Barta's bound for the Heisenberg model on a 12-site fragment of the square lattice

For 12 spins 1/2, H = Σ Sᵢ·Sⱼ over 15 bonds: 1–3, 2–3, 2–5, 3–4, 3–6, 4–7, 5–6, 6–7, 6–9, 7–8, 7–10, 8–11, 9–10, 10–11, 10–12. Bound the lowest energy E with total Sᶻ = 0, and the step from E to the lowest energy with Sᶻ = 1.

Bounds are rounded outwards (lower ones down, upper ones up) unless marked “about”. Errors and the step's range come from the printed bounds.

Rotating the sublattice {1,2,4,6,8,10} by π about z (Marshall) makes every exchange element −1/2, so E ≥ min Hψ/ψ for any ψ > 0 on the 924 configurations with 6 spins down. By Lieb–Mattis the ground state has spin (6 − 6)/2 = 0, so E is its energy. If a counts antiparallel bonds, ψ = 1 has Hψ/ψ = 3.75 − a. As a is at most 15 and averages 15×2×6×6/(12×11) = 90/11, −11.25 ≤ E ≤ −4.431.

Take ψ = tᵃ with t = 1.3. Exchanging an antiparallel bond's spins adds −½t^(the change in a) to the diagonal energy. The worst configuration at each a:
a | configurations | down spins of the worst | Hψ/ψ
15 | 2 | {1,2,4,6,8,10} | −3.75 − ½(2t⁻² + 2t⁻³ + 8t⁻⁴ + 3t⁻⁶) ≥ −6.509
13 | 6 | {1,4,5,6,8,10} | −2.75 − ½(t² + t⁻¹ + 4t⁻² + t⁻³ + 5t⁻⁴ + t⁻⁶) ≥ −6.370
12 | 22 | {3,4,5,8,9,10} | −2.25 − ½(2 + 2t⁻¹ + 8t⁻²) ≥ −6.387
11 | 64 | {1,4,5,8,9,10} | −1.75 − ½(t² + t + 3 + t⁻¹ + 5t⁻²) ≥ −6.609
10 | 90 | {2,3,6,7,10,11} | −1.25 − ½(2t + 8) ≥ −6.550
9 | 200 | {1,2,7,8,9,10} | −0.75 − ½(3t² + 2t + 4) ≥ −6.585
8 | 210 | {2,3,4,9,10,11} | −0.25 − ½(6t² + 2t) ≥ −6.620
7 | 190 | {1,4…8} | 0.25 − ½(t⁶ + 3t² + 2 + t⁻¹) ≥ −6.084
6 | 90 | {3…8} | 0.75 − ½(t⁶ + t⁴ + t² + t + 2) ≥ −5.587
5 | 38 | {1,3,4,6,7,8} | 1.25 − ½(t⁶ + t⁴ + 3t²) ≥ −5.127
4 | 8 | {2…7} | 1.75 − ½(2t⁴ + t³ + t²) ≥ −3.050
3 | 4 | {1,2,3,5,6,9} | 2.25 − ½(t⁶ + 2t⁴) ≥ −3.020
So E ≥ −6.620. Raising t worsens the row a = 8, and lowering it a = 11. Numerically, those values of a hold 5.2% and 23% of the true state's weight.

For comparison, H is the sum of the stars of 1, 2 and 4 bonds around {1,2,4,6,8,10}, with the minima −(1 + 2)/4, −(2 + 2)/4 and −(4 + 2)/4, so E ≥ −0.75 − 3×1 − 2×1.5 = −6.75.

The eigenvector certifies −5.84750 ≤ E ≤ −5.84749. Barta's and Rayleigh's bounds, each optimized, with parameters counted after symmetry and errors relative to that upper end:
  tᵃ (1 parameter): −6.610 (13%) and −5.574 (4.7%)
  a factor per bond (8 parameters): −6.358 (8.7%) and −5.729 (2.0%)
  + pairs at distance 2 (19 parameters): −6.140 (5.0%) and −5.800 (0.81%)
  + all pairs (30 parameters, 0.2 s): −6.031 (3.1%) and −5.823 (0.42%)
Rayleigh's best t is about 1.416, and at its unrounded value Barta's bound is about −8.1.

With 5 spins down, such functions give [−5.856, −5.628]. So by them alone the singlet–triplet gap lies between −5.856 + 5.823 = −0.033 and −5.628 + 6.031 = 0.403, which doesn't even show its sign. That sector's eigenvector certifies [−5.64158, −5.64157], and the two eigenvectors narrow the difference to [0.20591, 0.20593].